Three charges, L = 1 with even parity: a lower bound from the local energy, built term by term

Particles 1, 2 and 3 move with masses 1, 1 and 1 and charges −1, −1 and 2, and their centre of mass is at rest. The distances of 1 and 2 from 3 are a and b, and from each other u. Throughout, ∇² stands for Σ∇ᵢ²/mᵢ and ∇f·∇g for Σ∇ᵢf·∇ᵢg/mᵢ, summed over the moving particles. E is the lowest level with orbital angular momentum 1 and even parity. In units with ħ = 1, in which the Coulomb energy of unit charges at unit distance is 1,
  H = −∇²/2 + V, with V = −2/a − 2/b + 1/u.
A large variational calculation gives E ≈ −0.359672 (computed), and the continuum for this symmetry starts at −0.25 (the symmetry rules out s orbitals). The task is to prove a lower bound without a basis set.

The configurations are |a − b| ≤ u ≤ a + b. The cosines of the triangle's angles at 1, 2 and 3 are c₁ = (a² + u² − b²)/(2au), c₂ = (b² + u² − a²)/(2bu) and c = (a² + b² − u²)/(2ab). The Cartesian coordinates x₁, y₁, x₂, y₂ are measured from 3. The lowest state with angular momentum 0 about the z axis is unique and has no nodes beyond those that its symmetry forces, so it is χ times a function of a, b and u that is symmetric in a and b, where χ = x₁y₂ − y₁x₂. As ∇²χ = 0, ∇²(χf) = χΔf, where Δf = ∇²f + 2∇χ·∇f/χ. Then
  |∇a|² = 2, |∇b|² = 2, |∇u|² = 2, ∇a·∇b = c, ∇a·∇u = c₁, ∇b·∇u = c₂, Δa = 8/a, Δb = 8/b, Δu = 8/u.

The local energy of φ = χ exp(−S) is
  W = Hφ/φ = V + ΔS/2 − |∇S|²/2.
For any state ψ of this form, integration by parts gives ⟨ψ|H − W|ψ⟩ = ∫|∇ψ − ψ∇φ/φ|²/2 ≥ 0, so E ≥ inf W (Barta's inequality). Here S must be finite inside the region. It may have cusps, but no kink across a surface, which would add a delta function to W. W is concave in the coefficients of S, so optimizing them is a convex problem with one constraint for each configuration, and only a few constraints are active. Adding a multiple of f to S changes W at the rate Δf/2 − ∇S·∇f. It can raise the best bound by at most its coefficient times the sum of these rates, weighted by the active constraints' Lagrange multipliers. Limits are for ε → 0⁺. Where W diverges, the constraint is that its leading coefficient is not negative, and the rates are those of that coefficient. The rates use the printed coefficients. Multipliers and optimized values are only computed. The multipliers add up to 1, apart from those where W diverges, and negligible ones are left out. “Proved” means that W ≥ the bound, with its denominators cleared, was verified rigorously for all configurations by Bernstein subdivision. Proved bounds are rounded down, and the gaps and their percentages come from the bounds and E as printed.

Start with S = α(a + b) + βu, for which
  W = 2(2α − 1)/a + 2(2α − 1)/b + (4β + 1)/u − 2α² − β² − α²c − αβc₁ − αβc₂.
With β = 0 and α = 0.5, E ≥ −0.75 is proved, which leaves a gap of 0.39 to the computed E.
At the optimum, the active constraints are:
  (1) a = 1/ε + 5, b = 5, u = 1/ε (particle 1 far away, in line on the same side of 3): W → −3α² − β² + 4α/5 − 2/5, multiplier 1
  (2) a = 5 + ε, b = ε, u = 5 (particle 2 at 3, in line on the same side of 3): εW → 4α − 2, multiplier 0.55
Constraint (1) lies on a = 1/ε + b, u = 1/ε, where
  W → 2(2α − 1)/b − (1.5α + 0.5β)² − 3(α − β)²/4.

Each new term comes from a scan of simple ones, with constants sized from the variational wave function. Every candidate in turn is added, with all the coefficients roughly optimized, and one is picked by how much of the gap it closes, with a penalty for a long Δf. The other candidates shown are sampled afterwards, favouring those that gain, but leaving out any that beat it or nearly tie. Pairs of the candidates shown are tried too, though some may be skipped. A pair is kept only if it looks clearly better than those tried that include the term picked and have no tiny coefficient. The search also tries dropping a term that it added earlier, or changing any constant in it. These tries are reported only when they are adopted.

Round 1. About 110 candidates are tried for a term γf, including these:
  f = ab/(a + b + u), Δf = (a³ − 3a²b + 7a²u − 3ab² − 4abu + au² + b³ + 7b²u + bu² − u³)/(abu(a + b + u)).
  f = 1/(5 + a + b + u), Δf = −8/(a(5 + a + b + u)²) − 8/(b(5 + a + b + u)²) − 8/(u(5 + a + b + u)²) + 4(3 + c + c₁ + c₂)/(5 + a + b + u)³.
  f = b²/(a + u) + a²/(b + u), Δf = 20/(a + u) − 8b²/(a(a + u)²) − 8b²/(u(a + u)²) − 4b(c + c₂)/(a + u)² + 4b²(2 + c₁)/(a + u)³ + 20/(b + u) − 8a²/(b(b + u)²) − 8a²/(u(b + u)²) − 4a(c + c₁)/(b + u)² + 4a²(2 + c₂)/(b + u)³.
  f = a²/(20 + a) + b²/(20 + b), Δf = 20/(20 + a) − 16a/(20 + a)² + 4a²/(20 + a)³ + 20/(20 + b) − 16b/(20 + b)² + 4b²/(20 + b)³.
  f = a²/(20 + a + b + u) + b²/(20 + a + b + u).
  f = ln(30 + a² + b²), Δf = 4(300 + 7a² + 7b² + u²)/(30 + a² + b²)².
  f = u²/(a + b), Δf = 20/(a + b) − 8u²/(a(a + b)²) − 8u²/(b(a + b)²) − 4u(c₁ + c₂)/(a + b)² + 4u²(2 + c)/(a + b)³.
The rates are left out, because not all their weighted sums are reliable.
With all the coefficients optimized again:
  f | best γ | bound
  ab/(a + b + u) | 0.31 | −0.57
  1/(5 + a + b + u) | no gain (meaning under about 1% of what is left to gain)
  b²/(a + u) + a²/(b + u) | −0.076 | −0.53
  a²/(20 + a) + b²/(20 + b) | −0.61 | −0.42
  a²/(20 + a + b + u) + b²/(20 + a + b + u) | −0.45 | −0.46
  ln(30 + a² + b²) | no gain
  u²/(a + b) | no gain
Keep a²/(20 + a) + b²/(20 + b), so that S = α(a + b) + βu + γ(a²/(20 + a) + b²/(20 + b)).
With γ = −0.6, β = 0.13 and α = 0.6, E ≥ −0.422 is proved, which leaves a gap of 0.062.
At the optimum, the active constraint is:
  (1) a = 7.97, b = 2.77, u = 7.44 (69° apart as seen from 3): multiplier 1

Round 2. About 110 candidates are tried for a term δf, including these:
  f = ln(300 + a² + u²) + ln(300 + b² + u²), Δf = 40/(300 + a² + u²) − 8a²/(300 + a² + u²)² − 8u²/(300 + a² + u²)² − 8auc₁/(300 + a² + u²)² + 40/(300 + b² + u²) − 8b²/(300 + b² + u²)² − 8u²/(300 + b² + u²)² − 8buc₂/(300 + b² + u²)².
  f = au/(5 + a + u)² + bu/(5 + b + u)².
  f = b²/(a + u) + a²/(b + u).
  f = u²/(a + b).
  f = ab/(a + b + u).
With all the coefficients optimized again:
  f | rate at (1) | best δ | bound
  ln(300 + a² + u²) + ln(300 + b² + u²) | 0.0054 | 2.1 | −0.412
  au/(5 + a + u)² + bu/(5 + b + u)² | −0.0026 | −3.7 | −0.413
  b²/(a + u) + a²/(b + u) | −0.34 | −0.082 | −0.396
  u²/(a + b) | 0.27 | 0.054 | −0.409
  ab/(a + b + u) | 0.085 | 0.45 | −0.390
Keep ab/(a + b + u), so that S = α(a + b) + βu + γ(a²/(20 + a) + b²/(20 + b)) + δab/(a + b + u).
With δ = 0.45, γ = −0.2, β = 0.13 and α = 0.365, E ≥ −0.391 is proved, which leaves a gap of 0.031.
At the optimum, the active constraints are:
  (1) a = 3.8, b = 3.67, u = 5.66 (99° apart as seen from 3): multiplier 0.528
  (2) a = 12.6, b = 3.5, u = 10.7 (50° apart as seen from 3): multiplier 0.47
  (3) a = 1.5, b = 1.5, u = 3 (in line on opposite sides of 3): multiplier 0.002
Constraint (3) lies on a = 0.5u, b = 0.5u, where
  W = (16α + 4β + 2δ − 7)/u + 20γ/(20 + 0.5u) − 8γu/(20 + 0.5u)² + γu²/(20 + 0.5u)³ − (α/2 + β/2 + δ/16 + γu/(2(20 + 0.5u)) − γu²/(8(20 + 0.5u)²))² − 3(α + β + δ/8 + γu/(20 + 0.5u) − γu²/(4(20 + 0.5u)²))²/4.

Round 3. About 110 candidates are tried for a term ηf, including these:
  f = u²/(5 + a + b + u), Δf = 20/(5 + a + b + u) − 8u²/(a(5 + a + b + u)²) − 8u²/(b(5 + a + b + u)²) − 4u(4 + c₁ + c₂)/(5 + a + b + u)² + 4u²(3 + c + c₁ + c₂)/(5 + a + b + u)³.
  f = (a − u)²/(50 + a + u)³ + (b − u)²/(50 + b + u)³.
  f = (a − b)²/(10 + a + b)³, Δf = 16(a − b)/(a(10 + a + b)³) − 16(a − b)/(b(10 + a + b)³) + 4(2 − c)/(10 + a + b)³ − 24(a − b)²/(a(10 + a + b)⁴) − 24(a − b)²/(b(10 + a + b)⁴) + 24(2 + c)(a − b)²/(10 + a + b)⁵.
  f = u²/(a + b).
  f = ln(50 + a²) + ln(50 + b²), Δf = 20/(50 + a²) − 8a²/(50 + a²)² + 20/(50 + b²) − 8b²/(50 + b²)².
One more from the sample is left out, because its weighted sum of rates is unreliable.
With all the coefficients optimized again:
  f | rates at (1), (2), (3) | weighted sum | best η | bound
  u²/(5 + a + b + u) | −0.059, 0.17, −0.15 | 0.048 | 0.32 | −0.3782
  (a − u)²/(50 + a + u)³ + (b − u)²/(50 + b + u)³ | 0.000011, 0.000021, −0.000048 | 0.000016 | 640 | −0.3810
  (a − b)²/(10 + a + b)³ | 0.00080, 0.000017, 0.0027 | 0.00044 | 33 | −0.3830
  u²/(a + b) | −0.18, 0.65, −3.7 | 0.20 | 0.033 | −0.3867
  ln(50 + a²) + ln(50 + b²) | 0.096, −0.060, 0.32 | 0.023 | 0.078 | −0.3888
Keep u²/(5 + a + b + u), so that S = α(a + b) + βu + γ(a²/(20 + a) + b²/(20 + b)) + δab/(a + b + u) + ηu²/(5 + a + b + u).
With η = 0.32, δ = 0.4, γ = −0.22, β = −0.056 and α = 0.41, E ≥ −0.3786 is proved, which leaves a gap of 0.019.
At the optimum, the active constraints are:
  (1) a = 3.8, b = 3.8, u = 6.5 (118° apart as seen from 3): multiplier 0.41
  (2) a = 12.4, b = 3.9, u = 8.5 (in line on the same side of 3): multiplier 0.27
  (3) a = 9.3, b = 3.35, u = 8.47 (65° apart as seen from 3): multiplier 0.27
  (4) a = 1/ε + 2.35, b = 2.35, u = 1/ε + 4.7 (particle 1 far away, in line on opposite sides of 3): multiplier 0.05
Constraint (4) lies on a = 1/ε + 0.5ℓ, b = 0.5ℓ, u = 1/ε + ℓ for some ℓ, where
  W → 2(4α + 2δ − η − 2)/ℓ + 10γ/(20 + 0.5ℓ) − 4γℓ/(20 + 0.5ℓ)² + γℓ²/(2(20 + 0.5ℓ)³) − (α/2 + β/2 + γ − δ/4 + η/4 − γℓ/(2(20 + 0.5ℓ)) + γℓ²/(8(20 + 0.5ℓ)²))² − 3(α + β + 0.5δ + 0.5η + γℓ/(20 + 0.5ℓ) − 0.25γℓ²/(20 + 0.5ℓ)²)²/4.

Round 4. About 110 candidates are tried for a term ζf, including these:
  f = (a − u)²/(50 + a + u) + (b − u)²/(50 + b + u).
  f = au/(10 + a + u)² + bu/(10 + b + u)².
  f = au/(50 + a + b + u) + bu/(50 + a + b + u).
  f = abu/(50 + a + b + u)².
  f = (a − b)²/(10 + u)², Δf = 16(a − b)/(a(10 + u)²) − 16(a − b)/(b(10 + u)²) + 4(2 − c)/(10 + u)² − 16(a − b)²/(u(10 + u)³) + 8(a − b)(c₂ − c₁)/(10 + u)³ + 12(a − b)²/(10 + u)⁴.
  f = ab/(50 + a + b + u), Δf = 8a/(b(50 + a + b + u)) + 8b/(a(50 + a + b + u)) + 2c/(50 + a + b + u) − 2a(6 + c + c₂)/(50 + a + b + u)² − 8ab/(u(50 + a + b + u)²) − 2b(6 + c + c₁)/(50 + a + b + u)² + 4ab(3 + c + c₁ + c₂)/(50 + a + b + u)³.
  f = (a − b)²/(5 + a + b)², Δf = 16(a − b)/(a(5 + a + b)²) − 16(a − b)/(b(5 + a + b)²) + 4(2 − c)/(5 + a + b)² − 16(a − b)²/(a(5 + a + b)³) − 16(a − b)²/(b(5 + a + b)³) + 12(2 + c)(a − b)²/(5 + a + b)⁴.
With all the coefficients optimized again:
  f | rates at (1), (2), (3), (4) | weighted sum | best ζ | bound
  (a − u)²/(50 + a + u) + (b − u)²/(50 + b + u) | −0.034, 0.080, 0.069, −2.9 | −0.12 | −0.051 | −0.3773
  au/(10 + a + u)² + bu/(10 + b + u)² | 0.00091, −0.0035, −0.0039, 0 | −0.0016 | −3.3 | −0.3746
  au/(50 + a + b + u) + bu/(50 + a + b + u) | 0.056, 0.0076, −0.023, −0.057 | 0.016 | 0.044 | −0.3777
  abu/(50 + a + b + u)² | 0.0030, −0.0040, −0.00013, 0.16 | 0.0081 | 0.26 | −0.3776
  (a − b)²/(10 + u)² | 0.018, −0.045, −0.013, 0 | −0.0083 | −0.33 | −0.3767
  ab/(50 + a + b + u) | 0.032, −0.057, −0.000045, 0.33 | 0.014 | 0.23 | −0.3774
  (a − b)²/(5 + a + b)² | 0.031, 0.0012, −0.0030, 0 | 0.012 | 0.46 | −0.3758
Keep au/(10 + a + u)² + bu/(10 + b + u)², so that S = α(a + b) + βu + γ(a²/(20 + a) + b²/(20 + b)) + δab/(a + b + u) + ηu²/(5 + a + b + u) + ζ(au/(10 + a + u)² + bu/(10 + b + u)²).
With ζ = −3.3, η = 0.2, δ = 0.47, γ = −0.27, β = 0.035 and α = 0.431, E ≥ −0.3753 is proved, which leaves a gap of 0.016.
At the optimum, the active constraints are:
  (1) a = 8.88, b = 3.32, u = 8.54 (73° apart as seen from 3): multiplier 0.75
  (2) a = 3, b = 3, u = 6 (in line on opposite sides of 3): multiplier 0.14
  (3) a = 11, b = 4.4, u = 6.6 (in line on the same side of 3): multiplier 0.09
  (4) a = 1/ε + 4.5, b = 4.5, u = 1/ε + 9 (particle 1 far away, in line on opposite sides of 3): multiplier 0.02
  (5) a = 10 + ε, b = 10, u = ε (particles 1 and 2 together): εW → 4β − δ + ζ/5 + 1, multiplier 0.0062

Round 5. About 20 candidates are tried for a term κf, including these:
  f = b(a − u)/(10 + a + u) + a(b − u)/(10 + b + u).
  f = (a − u)²/(10 + a + u) + (b − u)²/(10 + b + u).
  f = b²/(10 + a + u)² + a²/(10 + b + u)².
  f = (a − u)²/(10 + a + u)² + (b − u)²/(10 + b + u)².
  f = u², Δf = 20. It makes ε²W → −4κ² at a = 1/ε + 5, b = 5, u = 1/ε, so κ = 0.
  f = a²/(5 + a + b + u) + b²/(5 + a + b + u).
With all the coefficients optimized again:
  f | rates at (1), (2), (3), (4), (5) | weighted sum | best κ | bound
  b(a − u)/(10 + a + u) + a(b − u)/(10 + b + u) | 0.125, −0.0997, −0.658, −0.593, −6 | −0.028 | −0.025 | −0.3744
  (a − u)²/(10 + a + u) + (b − u)²/(10 + b + u) | 0.144, −0.532, 0.109, −0.296, −10 | −0.025 | no gain
  b²/(10 + a + u)² + a²/(10 + b + u)² | −0.0066, 0.039, −0.050, 0, −0.2 | −0.0052 | −1.4 | −0.3697
  (a − u)²/(10 + a + u)² + (b − u)²/(10 + b + u)² | 0.0066, −0.028, 0.010, 0, −0.6 | −0.0018 | no gain
  a²/(5 + a + b + u) + b²/(5 + a + b + u) | −0.086, 0.69, −0.60, 0.40, −1.3 | −0.022 | −0.074 | −0.3737
Keep b²/(10 + a + u)² + a²/(10 + b + u)², so that S = α(a + b) + βu + γ(a²/(20 + a) + b²/(20 + b)) + δab/(a + b + u) + ηu²/(5 + a + b + u) + ζ(au/(10 + a + u)² + bu/(10 + b + u)²) + κ(b²/(10 + a + u)² + a²/(10 + b + u)²).
With κ = −1.4, ζ = −4, η = 0.262, δ = 0.33, γ = −0.222, β = −0.029 and α = 0.477, E ≥ −0.3701 is proved, which leaves a gap of 0.010.

So far, S = 0.477(a + b) − 0.029u − 0.222(a²/(20 + a) + b²/(20 + b)) + 0.33ab/(a + b + u) + 0.262u²/(5 + a + b + u) − 4(au/(10 + a + u)² + bu/(10 + b + u)²) − 1.4(b²/(10 + a + u)² + a²/(10 + b + u)²)
gives E ≥ −0.3701. The gap is 2.7% of the first one, and 9.5% of the binding energy. Optimized, all the terms give −0.3697, and leaving out one that was added earlier would give:
  without a²/(20 + a) + b²/(20 + b): −0.57
  without ab/(a + b + u): −0.380
  without u²/(5 + a + b + u): −0.3746
  without au/(10 + a + u)² + bu/(10 + b + u)²: −0.3754

The search went further. Those steps are left out, as each gained little or was not proved, but they did lead to a better bound. The best one proved is E ≥ −0.369, which leaves a gap of 0.0093, and comes from
  S = 0.491(a + b) − 0.034u − 0.183(a²/(20 + a) + b²/(20 + b)) + 0.27ab/(a + b + u) + 0.25u²/(5 + a + b + u) − 4.4(au/(10 + a + u)² + bu/(10 + b + u)²) − 1.5(b²/(10 + a + u)² + a²/(10 + b + u)²) − 0.03(b²/(10 + a + u) + a²/(10 + b + u)).